A ring of 13 squares around 1/4 of a flux quantum

A B C D ·
E F ○ G H
I J K L M

A flux f = 1/4 threads the hole ○, and the lettered unit squares are field-free, with Neumann walls. Bound the lowest eigenvalue λ₁ of the continuum magnetic Laplacian.

Bounds, including those on the difference between two levels, are rounded outwards (lower ones down, upper ones up). Gaps and that difference come from the printed bounds.

For an upper bound, let ψ have constant modulus, and let its phase change only across the strips from the hole to the outside: C and K of length 1; EF and GH of length 2. They add like resistors, to Σ1/length = 3, so λ₁ ≤ (π/2)²/(13×3) ≤ 0.0633.

From below, split ψ into its means on the squares and a remainder, which costs at least π². That gives 1/λ₁ ≤ 1/a + 1/π², where a is the lowest level of the squares' graph Laplacian, with the phase π/2 on JK. Less 0.0263, that matrix has these Gaussian pivots:

square | neighbours | diagonal | pivot
A | B E | 1.9737 | 1.974
B | A C F | 2.9737 | 2.467
C | B D | 1.9737 | 1.568
D | C G | 1.9737 | 1.336
E | A F I | 2.9737 | 2.323
F | B E J | 2.9737 | 1.704
G | D H L | 2.9737 | 2.185
H | G M | 1.9737 | 1.516
I | E J | 1.9737 | 1.355
J | F I K | 2.9737 | 1.060
K | J L | 1.9737 | 1.030
L | G K M | 2.9737 | 1.358
M | H L | 1.9737 | 0.00065

All 13 are positive, so a > 0.0263 and λ₁ ≥ 0.0262. On Crouzeix–Raviart triangles of diameter h:

h | edges | Liu's bound | linear Ritz | gap/Ritz | time
1 | 88 | 0.0293 | 0.0383 | 23% | 10 ms
1/2 | 332 | 0.0315 | 0.0352 | 11% | 30 ms
1/4 | 1288 | 0.0325 | 0.0340 | 4.4% | 50 ms
1/8 | 5072 | 0.03294 | 0.03352 | 1.7% | 0.2 s

Given Liu's bound on a higher level, Lehmann–Goerisch with quartic elements encloses two.

f | graph bound | given | λ₁ | λ₂ | strips' bound
1/10 | 0.00426 | λ₃ ≥ 0.835 | 0.005400 to 0.005401 | 0.3098 to 0.3099 | π²/975 ≤ 0.0102
1/5 | 0.0168 | λ₃ ≥ 0.874 | 0.02141 to 0.02142 | 0.2746 to 0.2747 | 4π²/975 ≤ 0.0405
1/4 | 0.0262 | λ₃ ≥ 0.898 | 0.03322 to 0.03323 | 0.2520 to 0.2521 | π²/156 ≤ 0.0633
3/10 | 0.0374 | λ₃ ≥ 0.924 | 0.04742 to 0.04743 | 0.2277 to 0.2278 | 3π²/325 ≤ 0.0912
2/5 | 0.0645 | λ₃ ≥ 0.968 | 0.08202 to 0.08204 | 0.1779 to 0.1780 | 16π²/975 ≤ 0.162
9/20 | 0.0792 | λ₃ ≥ 0.982 | 0.1011 to 0.1012 | 0.1547 to 0.1548 | 27π²/1300 ≤ 0.205
1/2 | 0.0882 | λ₃ ≥ 0.988 | 0.1137 to 0.1138 | 0.1407 to 0.1408 | π²/39 ≤ 0.254

At f = 1/2 they avoid crossing by 0.0269 to 0.0271, and the lower quartic state has these probabilities, in percent and uncertified:

14.3 10.3  3.6  0.3    ·
15.2 12.6    ○  0.8  1.3
15.8 12.9  7.5  3.2  2.2